Density-matrix bounds for singlet ozone (O₃) as the O1–O2 bond stretches, (6e, 5o)

The model geometry, chosen for the singlet, is C2v, with these bond lengths in Å: O1–O2, O2–O3 1.23. Angle: O1–O2–O3 119°. From there O1–O2 is set to r = 1, 1.23, 1.5, 1.8, 2.1, 2.5 and 3.1 Å, the pieces moving rigidly. At each point H is the Coulomb Hamiltonian of 6 electrons in the 5 natural orbitals of a ¹A′ CASSCF/cc-pVDZ solution, with 9 inner orbitals (9 a′) kept full. This finite model is defined by its integrals in double precision, and its lower bounds say nothing about the continuum.

Orbitals at 1.23 Å (Cs labels; main atomic weights):
1 (a″): π(O–O); O2 2p 70%, O1 2p 18%
2 (a′): σ(O1–O2); O2 2p 48%, O1 2p 46%
3 (a″): nonbonding π; O3 2p 51%, O1 2p 48%
4 (a″): π*(O–O); O3 2p 36%, O1 2p 33%
5 (a′): σ*(O1–O2); O1 2p 44%, O2 2p 30%

E(r) is H's lowest singlet eigenvalue, in millihartree (mEh) from −224.265 hartree. The correlation energy will mean its depth below the restricted Hartree–Fock solution of H that is reached from Φ, the closed-shell determinant of these orbitals with most weight in that state. How do the lower bounds hold up along this path, and do MP2 or coupled cluster fall below them?

Energy bounds are rounded outwards (lower ones down, upper ones up), and MP2, CCSD and CCSD(T) energies towards E. The bounds' gaps, and the percentages that follow, come from the printed numbers.

⟨H⟩ is linear in the one- and two-electron density matrices (the moments), so its minimum under conditions that every state obeys is a lower bound, here certified in interval arithmetic. The minimizing moments are called the optimum. With annihilators a, occupations n = a†a and their total N, ⟨B†B⟩ ≥ 0 for any linear combination B of monomials aa (D), a†a† (Q) or a†a (G). For aaa (T1) or a†aa (T2), the three-electron terms cancel in ⟨B†B + BB†⟩ ≥ 0. The moments are spin-invariant, and obey the sum rules ⟨X(N − 6)⟩ = ⟨XS_z⟩ = 0 for X = 1 or a†a.

Full CI gives the trial state Ψ (¹A′), which is numerically exact, so the gaps below are the lower bounds' own slack.
r | natural occupations | weight of Φ | correlation energy | E ≤
1 Å | 1.99 1.99 1.89 0.13 0.01 | 0.93 | 91.5 | −15.629
1.23 Å | 1.98 1.96 1.75 0.27 0.04 | 0.85 | 148 | −153.693
1.5 Å | 1.97 1.89 1.60 0.43 0.12 | 0.75 | 185 | −142.479
1.8 Å | 1.99 1.64 1.31 0.70 0.36 | 0.54 | 183 | −121.904
2.1 Å | 2.00 1.35 1.10 0.90 0.65 | 0.34 | 187 | −123.418
2.5 Å | 2.00 1.16 1.03 0.97 0.84 | 0.24 | 194 | −126.550
3.1 Å | 2.00 1.05 1.01 0.99 0.95 | 0.20 | 197 | −127.164

Lower bounds, with each gap as a share of the correlation energy:
r | DQ | DQG | DQG+T1 | DQG+T1+T2
1 Å | −139.0 (135%) | −17.399 (1.9%) | −16.378 (0.82%) | −15.700 (0.078%)
1.23 Å | −389 (159%) | −157.90 (2.8%) | −155.70 (1.4%) | −154.120 (0.29%)
1.5 Å | −584 (239%) | −151.97 (5.1%) | −146.88 (2.4%) | −143.887 (0.76%)
1.8 Å | −776 (357%) | −132.00 (5.5%) | −125.39 (1.9%) | −122.932 (0.56%)
2.1 Å | −893 (412%) | −128.06 (2.5%) | −124.324 (0.48%) | −123.617 (0.11%)
2.5 Å | −976 (438%) | −127.680 (0.58%) | −126.687 (0.071%) | −126.574 (0.012%)
3.1 Å | −1046 (466%) | −127.263 (0.050%) | −127.177 (0.0066%) | −127.167 (0.0015%)
mean seconds | 0.05 | 0.1 | 0.1 | 0.4

Next is the DQG optimum, uncertified. An eigenvalue is the least value of a condition's mean square over B with coefficients of norm 1 (– if above −10⁻⁵).
r | DQG gap | largest difference from Ψ's occupations | T1 eigenvalue | T2 eigenvalue | gap closed by T1
1 Å | 1.770 | 0.0027 | −0.0011 | −0.0020 | 58%
1.23 Å | 4.207 | 0.0051 | −0.0046 | −0.0072 | 52%
1.5 Å | 9.491 | 0.019 | −0.017 | −0.027 | 54%
1.8 Å | 10.096 | 0.073 | −0.040 | −0.070 | 65%
2.1 Å | 4.642 | 0.054 | −0.057 | −0.096 | 80%
2.5 Å | 1.130 | 0.034 | −0.055 | −0.088 | 88%
3.1 Å | 0.099 | 0.0093 | −0.040 | −0.065 | 87%

At 1.23 Å, Ψ has the leading weights |22200⟩ 0.846, |22020⟩ 0.121, |11211⟩ 0.010 (digits are occupations of that point's natural orbitals, in order). The DQG optimum violates T1, for example on orbitals 2 [σ(O1–O2)], 3 [nonbonding π], 4 [π*(O–O)] and 5 [σ*(O1–O2)]. Take B₁ = a₄↑a₂↓a₂↑ and B₂ = a₅↑a₃↓a₂↑ (braces are anticommutators).
rounded mean of | Ψ | DQG
{B₁†, B₁} = n₂↑n₂↓n₄↑ + (1−n₂↑)(1−n₂↓)(1−n₄↑) = 1 − n₂↑ − n₂↓ − n₄↑ + n₂↑n₂↓ + n₂↑n₄↑ + n₂↓n₄↑ | 0.1341 | 0.1381
{B₂†, B₂} = n₂↑n₃↓n₅↑ + (1−n₂↑)(1−n₃↓)(1−n₅↑) | 0.0007 | −0.0002
{B₁†, B₂} = [n₂↑ + (1−n₂↑)]a†₂↓a†₄↑a₅↑a₃↓ = a†₂↓a†₄↑a₅↑a₃↓ | 0.0054 | 0.0093
The last column's −0.0002 for B₂ is already impossible, and the cross term makes it worse. For B = B₁ − 9B₂, ⟨B†B + BB†⟩ = 0.1381 − 81×0.0002 − 18×0.0093 = −0.0455, against 0.0936 in Ψ. Alone, this 2×2 block gives E ≥ −157.77, closing 3.1% of the gap.

That optimum also violates T2, for example on orbitals 2 [σ(O1–O2)], 4 [π*(O–O)] and 5 [σ*(O1–O2)]. Take B₁ = a†₄↓a₅↑a₄↑ and B₂ = a†₂↓a₅↑a₂↑.
rounded mean of | Ψ | DQG
{B₁†, B₁} = n₄↑(1−n₄↓)n₅↑ + (1−n₄↑)n₄↓(1−n₅↑) = n₄↓ − n₄↑n₄↓ + n₄↑n₅↑ − n₄↓n₅↑ | 0.0051 | 0.0031
{B₂†, B₂} = n₂↑(1−n₂↓)n₅↑ + (1−n₂↑)n₂↓(1−n₅↑) | 0.0007 | 0.0005
{B₁†, B₂} = [n₅↑ + (1−n₅↑)]a†₂↓a†₄↑a₄↓a₂↑ = a†₂↓a†₄↑a₄↓a₂↑ | 0.0018 | 0.0030
In the last column the cross term's size exceeds the Cauchy–Schwarz limit √(0.0031×0.0005) = 0.0012. For B = B₁ − B₂, ⟨B†B + BB†⟩ = 0.0031 + 0.0005 − 2×0.0030 = −0.0024, against 0.0022 in Ψ. Alone, this 2×2 block gives E ≥ −157.81, closing 2.1% of the gap.

At 1.8 Å, where the DQG gap is largest in mEh, Ψ has the leading weights |22200⟩ 0.536, |22020⟩ 0.241, |21111⟩ 0.071. The DQG optimum violates T1, for example on orbitals 2 [σ(O1–O2)], 3 [mixed π], 4 [π*(O–O)] and 5 [σ*(O1–O2)]. Take B₁ = a₅↓a₅↑a₃↑ and B₂ = a₅↑a₄↓a₂↑.
rounded mean of | Ψ | DQG
{B₁†, B₁} = n₃↑n₅↑n₅↓ + (1−n₃↑)(1−n₅↑)(1−n₅↓) = 1 − n₃↑ − n₅↑ − n₅↓ + n₃↑n₅↑ + n₃↑n₅↓ + n₅↑n₅↓ | 0.316 | 0.318
{B₂†, B₂} = n₂↑n₄↓n₅↑ + (1−n₂↑)(1−n₄↓)(1−n₅↑) | 0.043 | 0.016
{B₁†, B₂} = −[n₅↑ + (1−n₅↑)]a†₃↑a†₅↓a₄↓a₂↑ = −a†₃↑a†₅↓a₄↓a₂↑ | −0.110 | −0.106
In the last column the cross term's size exceeds the Cauchy–Schwarz limit √(0.318×0.016) = 0.071. For B = B₁ + 3B₂, ⟨B†B + BB†⟩ = 0.318 + 9×0.016 − 6×0.106 = −0.174, against 0.043 in Ψ. Alone, this 2×2 block gives E ≥ −131.28, closing 7.1% of the gap.

That optimum also violates T2, for example on orbitals 2 [σ(O1–O2)], 3 [mixed π], 4 [π*(O–O)] and 5 [σ*(O1–O2)]. Take B₁ = a†₄↓a₅↑a₃↓ and B₂ = a†₄↓a₄↑a₂↓.
rounded mean of | Ψ | DQG
{B₁†, B₁} = n₃↓(1−n₄↓)n₅↑ + (1−n₃↓)n₄↓(1−n₅↑) = n₄↓ − n₃↓n₄↓ + n₃↓n₅↑ − n₄↓n₅↑ | 0.320 | 0.323
{B₂†, B₂} = n₂↓n₄↑(1−n₄↓) + (1−n₂↓)(1−n₄↑)n₄↓ | 0.048 | 0.018
{B₁†, B₂} = [(1−n₄↓) + n₄↓]a†₃↓a†₅↑a₄↑a₂↓ = a†₃↓a†₅↑a₄↑a₂↓ | 0.110 | 0.106
In the last column the cross term's size exceeds the Cauchy–Schwarz limit √(0.323×0.018) = 0.076. For B = B₁ − 3B₂, ⟨B†B + BB†⟩ = 0.323 + 9×0.018 − 6×0.106 = −0.151, against 0.092 in Ψ. Alone, this 2×2 block gives E ≥ −131.51, closing 4.9% of the gap.

At 3.1 Å, Ψ has the leading weights |21111⟩ 0.248, |22200⟩ 0.202, |22020⟩ 0.198. The DQG optimum violates T1, for example on orbitals 2 [σ(O1–O2)], 3 [mixed π], 4 [π*(O–O)] and 5 [σ*(O1–O2)]. Take B₁ = a₃↑a₂↓a₂↑ and B₂ = a₅↑a₄↓a₂↑.
rounded mean of | Ψ | DQG
{B₁†, B₁} = n₂↑n₂↓n₃↑ + (1−n₂↑)(1−n₂↓)(1−n₃↑) = 1 − n₂↑ − n₂↓ − n₃↑ + n₂↑n₂↓ + n₂↑n₃↑ + n₂↓n₃↑ | 0.376 | 0.461
{B₂†, B₂} = n₂↑n₄↓n₅↑ + (1−n₂↑)(1−n₄↓)(1−n₅↑) | 0.166 | 0.057
{B₁†, B₂} = [n₂↑ + (1−n₂↑)]a†₂↓a†₃↑a₅↑a₄↓ = a†₂↓a†₃↑a₅↑a₄↓ | 0.249 | 0.197
In the last column the cross term's size exceeds the Cauchy–Schwarz limit √(0.461×0.057) = 0.162. For B = B₁ − 2B₂, ⟨B†B + BB†⟩ = 0.461 + 4×0.057 − 4×0.197 = −0.099, against 0.044 in Ψ. Alone, this 2×2 block, the better of two tried, gives E ≥ −127.249, closing 14% of the gap.

MP2, CCSD (iterated from the CISD amplitudes) and CCSD(T) are floating-point values for the same H, on the restricted Hartree–Fock solution that Φ relaxes to. A – means that the method was not run, the reference being too poor, or did not converge.
r | HOMO–LUMO gap (hartree) | MP2 | CCSD | CCSD(T)
1 Å | 0.60 | 5.1 | −14.40 | −15.29
1.23 Å | 0.49 | −114.7 | −147.0 | −152.55
1.5 Å | 0.44 | −48.1 | −116.7 | −138.9
1.8 Å | 0.49 | 15.6 | −82.6 | −111.6
2.1 Å | 0.52 | 24.3 | – | –
2.5 Å | 0.51 | 29.2 | – | –
3.1 Å | 0.51 | 32.2 | −44.4 | −44.4
All the values shown lie above the upper bounds, and so above E.

One point's lower bound and another's upper bound enclose E(3.1 Å) − E(1.23 Å), which the trial energies put at 26.529.
conditions | at least | at most | width over that
DQG | −127.263 − (−153.693) = 26.43 | −127.164 − (−157.90) = 30.736 | 16%
DQG+T1 | −127.177 − (−153.693) = 26.516 | −127.164 − (−155.70) = 28.536 | 7.6%
DQG+T1+T2 | −127.167 − (−153.693) = 26.526 | −127.164 − (−154.120) = 26.956 | 1.6%
DQG proves that 1.23 Å is the lowest of these points in this orbital space, whereas DQ cannot rule out 1.5 Å, 1.8 Å, 2.1 Å, 2.5 Å or 3.1 Å.